Bottom of the lowest band, from local energies, in a base-centred monoclinic lattice with space group Cc

A particle in the infinite continuum has H = −∇² + V, where

V = −C₁ + C₂ − 0.6 C₃
C₁ = cos x cos y
C₂ = sin(x − z) sin y
C₃ = sin 2x

The coordinates are the phases bᵢ·r of the conventional cell's reciprocal basis, so ∇² = ∂x² + 0.5∂x∂z + 1.25∂y² + 1.5∂z², with energies in units of ħ²b₁²/2m. Reciprocal vectors G = (h, j, l) have integer entries with h + j even, and |G|² = h² + 0.5hl + 1.25j² + 1.5l². Bound the least energy E₀, which is measured from V's mean.

Bounds are rounded outwards (lower ones down, upper ones up). Percentages come from the printed numbers.

Term by term V ≥ −(1×1 + 1×1 + 0.6×1) = −2.6, and subdividing the cell proves V ≥ v = −1.86. To improve on E₀ ≥ −1.86, write H = (∇ + ∇S)†·(∇ + ∇S) + ε, with S real and periodic. Here ε = V + ∇²S − |∇S|² is the local energy of exp(−S). The first term is nonnegative and annihilates exp(−S), so min ε ≤ E₀ ≤ max ε (Barta).

Build S from C₁, C₂ and C₃. Each symmetrized wave C below has −∇²C = tC, so its coefficient in ∇Cᵢ·∇Cⱼ is that in CᵢCⱼ times (tᵢ + tⱼ − t)/2.

wave | t | size at most
C₁ | 2.25 | 1
C₂ | 3.25 | 1
C₃ | 4 | 1
C₄ = sin x cos y | 2.25 | 1
C₅ = cos 2x | 4 | 1
C₆ = cos(x + z) sin y | 4.25 | 1
C₇ = cos 2y | 5 | 1
C₈ = sin 2y sin z | 6.5 | 1
C₉ = cos(2x − 2z) | 8 | 1
C₁₀ = cos 2x cos 2y | 9 | 1
C₁₁ = sin(2x − z) sin 2y | 9.5 | 1
C₁₂ = sin 3x cos y | 10.25 | 1
C₁₃ = cos(3x − z) sin y | 10.25 | 1
C₁₄ = cos(2x − 2z) cos 2y | 13 | 1
C₁₅ = cos 4x | 16 | 1

C₁² = 1/4 + (1/4) C₅ + (1/4) C₇ + (1/4) C₁₀, so |∇C₁|² = 9/16 + (1/16) C₅ − (1/16) C₇ − (9/16) C₁₀
C₁C₂ = −(1/4) C₈ + (1/4) C₁₁, so ∇C₁·∇C₂ = (1/8) C₈ − (1/2) C₁₁
C₁C₃ = (1/2) C₄ + (1/2) C₁₂, so ∇C₁·∇C₃ = C₄ − C₁₂
C₂² = 1/4 − (1/4) C₇ − (1/4) C₉ + (1/4) C₁₄, so |∇C₂|² = 13/16 − (3/16) C₇ + (3/16) C₉ − (13/16) C₁₄
C₂C₃ = (1/2) C₆ − (1/2) C₁₃, so ∇C₂·∇C₃ = (3/4) C₆ + (3/4) C₁₃
C₃² = 1/2 − (1/2) C₁₅, so |∇C₃|² = 2 + 2 C₁₅

For S = s₁C₁ + s₂C₂ + s₃C₃, ε has mean −0.5625 s₁² − 0.8125 s₂² − 2 s₃², and its terms include C₁ times −1 − 2.25 s₁, C₂ times 1 − 3.25 s₂ and C₃ times −0.6 − 4 s₃.

The coefficients −4/9, 4/13 and −0.15 would make ∇²S cancel V. Tuned for a term-by-term estimate, S = −0.44 C₁ + 0.3 C₂ − 0.15 C₃ gives
ε = −0.227025 − 0.01 C₁ + 0.025 C₂ − 0.132 C₄ − 0.0121 C₅ + 0.0675 C₆ + 0.028975 C₇ + 0.033 C₈ − 0.016875 C₉ + 0.1089 C₁₀ − 0.132 C₁₁ + 0.132 C₁₂ + 0.0675 C₁₃ + 0.073125 C₁₄ − 0.045 C₁₅.
The waves add up to at most 0.8840 in size, so E₀ ≥ −1.112.

Tuned for the true minimum, S = −0.31 C₁ + 0.27 C₂ − 0.12 C₃ gives
ε = −0.1420875 − 0.3025 C₁ + 0.1225 C₂ − 0.12 C₃ − 0.0744 C₄ − 0.00600625 C₅ + 0.0486 C₆ + 0.019675 C₇ + 0.020925 C₈ − 0.01366875 C₉ + 0.05405625 C₁₀ − 0.0837 C₁₁ + 0.0744 C₁₂ + 0.0486 C₁₃ + 0.05923125 C₁₄ − 0.0288 C₁₅.
At (0, 0, π/2), ε ≈ −0.451, and subdivision proves −0.503 ≤ ε ≤ 0.39 everywhere.

Since min ε is concave in S, it can be maximized numerically, and then proved by subdivision. The listed waves join S in order of their terms' sizes in the last ε above. The shortfall is measured from the upper end of −0.2267 ≤ E₀ ≤ −0.2266, which Ritz's method and a Schur complement give in 484 fully symmetric functions (the ground state is positive, so it has that symmetry).

waves in S | rounded coefficients of C₁, C₂, C₃ | E₀ ≥ | relative shortfall | time
C₁, C₂ and C₃ | −0.30, 0.26, −0.12 | −0.501 | 121% | 73 ms
+ C₄, C₁₁ | −0.32, 0.26, −0.12 | −0.496 | 119% (little gain) | 0.2 s
+ C₁₀, C₁₂, C₁₄ | −0.40, 0.29, −0.13 | −0.377 | 66% | 0.3 s
+ C₅, C₆, C₇, C₈, C₉, C₁₃, C₁₅ | −0.40, 0.29, −0.14 | −0.277 | 22% | 1.4 s
+ 15 more from the previous row's ε | −0.41, 0.29, −0.15 | −0.257 | 13% | 0.8 s

Second-order perturbation theory gives −1²×(1/4)/2.25 − 1²×(1/4)/3.25 − 0.6²×(1/2)/4 ≈ −0.2330, which is provably too low, by about 2.8% of |E₀|.

Scale V by λ, and compare the first row's bound and relative shortfall with those of the Schur complement on the 7 functions of least t, which lowers λV among the rest to a floor proved afresh for each λ. Barta's bounds use the unrounded coefficients.

λ | E₀ at most | floor of λV | rounded coefficients in S | Barta | Schur
0.25 | −0.0145389 | −0.465 | −0.10, 0.075, −0.037 | −0.0408 (181%) | −0.0145409 (0.014%)
1 | −0.2266 | −1.86 | −0.30, 0.26, −0.12 | −0.501 (121%) | −0.2288 (0.97%)
4 | −2.74 | −7.43 | −0.65, 0.72, −0.34 | −3.89 (42%) | −4.13 (51%)
16 | −19.0 | −29.8 | −1.3, 1.6, −0.80 | −21.8 (15%) | −30.0 (58%)

Barta's bound is the higher only at λ = 4 and 16.